The equation of state of the extended Hubbard model on a chain with triangles, hexagons and four sites per cell

Spin-½ electrons move on an infinite one-dimensional lattice with sites A, B, C and D in each cell. Each cell's bonds, with the far end's cell offset in brackets, are of four types:
  α: A–B, A–C
  β: B–D, C–D(1)
  γ: B–C(1)
  δ: C–B(1)
Coordination numbers are 2 for A and D, and 4 for B and C.

  H = Σ_bonds [−t T_ij + V n_i n_j] + Σ_sites U d_i,

with T_ij = Σ_σ (c†_iσ c_jσ + h.c.), n_i = n_i↑ + n_i↓ and d_i = n_i↑ n_i↓. Here t = 1, V = 1.5 and U = 16. Let e(n) be the ground-state energy per site at n electrons per site. What do bounds on it prove about the chemical potential, the charge gap at n = 1/4 and phase separation?

Bounds are rounded outwards (lower ones down, upper ones up), and the lines' intercepts down. Percentages come from the printed numbers.

Lower bounds come from Anderson's argument. In a symmetry-averaged state equivalent terms have equal means, so one cell of H − μ Σ n_i has the same mean as any cluster operator h with the same total coefficient for each type of term. That mean is at least the lowest level of h over all particle numbers, or the sum of these if several clusters share h. The equivalent sites are B ~ C. The coefficients are optimized on the sites A0 C0 B1 D1 (I) and B0 C1 B2 D2 (II), and then on C0 A1 B1 D1 A2 C2 B3 D3, there with T_ij and S_i·S_j allowed on further pairs (S_i the spin at i), in 5 s a point. Sites are named by position, so B1 is site B of cell 1. Upper bounds are from matrix-product states of bond dimension up to 56. The gap between the two is given relative to the energy that the upper bound gains over uncorrelated sites, filled at random so as to minimize just the on-site terms.

At n = 1/4, with sites numbered from 1 as listed, the coefficients on four sites, at μ = −1.8, round to
  h on I = −2 T_12 − 0.05 T_24 − 0.63 T_34 − 0.02 T_23 + 16 d_1 + 6.32 d_2 + 6.4 d_3 + 8 d_4 + 3 n_1 n_2 + 0.45 n_2 n_4 + 0.72 n_3 n_4 + 0.27 n_2 n_3 + 1.8 n_1 + 1.85 n_2 + 0.23 n_3 + 0.85 n_4.
  h on II = −0.7 T_24 − 0.62 T_34 − T_12 − 0.98 T_23 + 6.41 d_1 + 6.45 d_2 + 6.42 d_3 + 8 d_4 + 0.99 n_2 n_4 + 0.84 n_3 n_4 + 1.5 n_1 n_2 + 1.23 n_2 n_3 − 0.09 n_1 + 1.33 n_2 + 0.28 n_3 + 0.95 n_4.
With 0, 1, 2, … electrons the lowest levels are about 0.00, −0.200, −0.188, 1.70, 7.02, 14.77, 25.72, 39.68, 63.94 on I; 0.00, −1.097, −1.091, 0.73, 5.43, 12.97, 22.84, 34.77, 50.46 on II. The proved minima give e ≥ [−0.2002 − 1.0971 − 1.8]/4 ≥ −0.775.

The table's other lower bounds, including all those on 8 sites, come from separate certificates that are not shown. Unless stated otherwise, what follows uses the better lower bound in each row. Each certificate holds at every density, as a line of slope μ below e(n).
n | lower bound, 4 sites | lower bound, 8 sites | upper bound | uncorrelated sites | gap | the better bound's line
1/8 | −0.405 | −0.405 | −0.359 | 0.035 | 12% | −0.001 − 3.236n
1/4 | −0.775 | −0.671 | −0.572 | 0.141 | 14% | −0.439 − 0.93n
1/2 | −0.842 | −0.645 | −0.511 | 0.563 | 12% | −1.08 + 0.869n
3/4 | −0.019 | 0.140 | 0.226 | 1.266 | 8.3% | −3.347 + 4.649n
1 | 1.745 | 1.959 | 2.024 | 2.250 | 29% | −12.305 + 14.264n
5/4 | 6.245 | 6.488 | 6.595 | 7.516 | 12% | −17.601 + 19.271n
3/2 | 11.301 | 11.429 | 11.460 | 13.063 | 1.9% | −19.189 + 20.412n
13/8 | 14.290 | 14.393 | 14.502 | 15.941 | 7.6% | −26.382 + 25.092n
7/4 | 17.607 | 17.636 | 17.717 | 18.891 | 6.9% | −30.211 + 27.341n
Exactly, e(0) = 0 and e(2) = 25.

Since e is convex, its slopes on either side of n lie between those of any chords to a lower and a higher density. The best chords give:
  n = 1/8: μ ≥ (−0.405 − 0)/0.125 ≥ −3.24 and μ ≤ (−0.572 + 0.405)/0.125 ≤ −1.33
  n = 1/4: μ ≥ (−0.671 + 0.359)/0.125 ≥ −2.50 and μ ≤ (−0.511 + 0.671)/0.25 ≤ 0.64
  n = 1/2: μ ≥ (−0.645 + 0.572)/0.25 ≥ −0.30 and μ ≤ (0.226 + 0.645)/0.25 ≤ 3.49
  n = 3/4: μ ≥ (0.140 + 0.511)/0.25 ≥ 2.60 and μ ≤ (2.024 − 0.140)/0.25 ≤ 7.54
  n = 1: μ ≥ (1.959 − 0.226)/0.25 ≥ 6.93 and μ ≤ (6.595 − 1.959)/0.25 ≤ 18.55
  n = 5/4: μ ≥ (6.488 − 2.024)/0.25 ≥ 17.85 and μ ≤ (11.460 − 6.488)/0.25 ≤ 19.89
  n = 3/2: μ ≥ (11.429 − 6.595)/0.25 ≥ 19.33 and μ ≤ (14.502 − 11.429)/0.125 ≤ 24.59
  n = 13/8: μ ≥ (14.393 − 11.460)/0.125 ≥ 23.46 and μ ≤ (17.717 − 14.393)/0.125 ≤ 26.60
  n = 7/4: μ ≥ (17.636 − 14.502)/0.125 ≥ 25.07 and μ ≤ (25 − 17.636)/0.25 ≤ 29.46
The charge gap at n = 1/4, the jump of the slope, is at most 0.64 + 2.50 = 3.14. Chords cannot show that it is positive.

If two densities coexist, e is linear between them. That rules out these pairs, and any that enclose them:
  0 and 1/4: mixed with weights 1/2 and 1/2, they have energy at least −0.336, but e(1/8) ≤ −0.359;
  1/8 and 1/2: mixed with weights 2/3 and 1/3, they have energy at least −0.485, but e(1/4) ≤ −0.572;
  1/4 and 3/4: mixed with weights 1/2 and 1/2, they have energy at least −0.266, but e(1/2) ≤ −0.511;
  1/2 and 1: mixed with weights 1/2 and 1/2, they have energy at least 0.657, but e(3/4) ≤ 0.226;
  3/4 and 5/4: mixed with weights 1/2 and 1/2, they have energy at least 3.314, but e(1) ≤ 2.024;
  1 and 3/2: mixed with weights 1/2 and 1/2, they have energy at least 6.694, but e(5/4) ≤ 6.595;
  5/4 and 13/8: mixed with weights 1/3 and 2/3, they have energy at least 11.758, but e(3/2) ≤ 11.460;
  3/2 and 7/4: mixed with weights 1/2 and 1/2, they have energy at least 14.532, but e(13/8) ≤ 14.502;
  13/8 and 2: mixed with weights 2/3 and 1/3, they have energy at least 17.928, but e(7/4) ≤ 17.717.

At a given μ the density minimizes e − μn. A line a + sn and a trial value Φ of e − μn then require a + (s − μ)n ≤ Φ.
  At μ = 3 the state with n = 3/4 reaches −2.024, so n ≥ (−2.024 + 1.080)/(0.869 − 3) ≥ 0.44 and n ≤ (−2.024 + 3.347)/(4.649 − 3) ≤ 0.81.
  At μ = 9 the state with n = 1 reaches −6.976, so n ≥ (−6.976 + 3.347)/(4.649 − 9) ≥ 0.83 and n ≤ (−6.976 + 12.305)/(14.264 − 9) ≤ 1.02.
  At μ = 15 the state with n = 1 reaches −12.976, so n ≥ (−12.976 + 3.347)/(4.649 − 15) ≥ 0.93 and n ≤ (−12.976 + 17.601)/(19.271 − 15) ≤ 1.09.
  At μ = 21 the state with n = 3/2 reaches −20.040, so n ≥ (−20.040 + 19.189)/(20.412 − 21) ≥ 1.44 and n ≤ (−20.040 + 26.382)/(25.092 − 21) ≤ 1.55.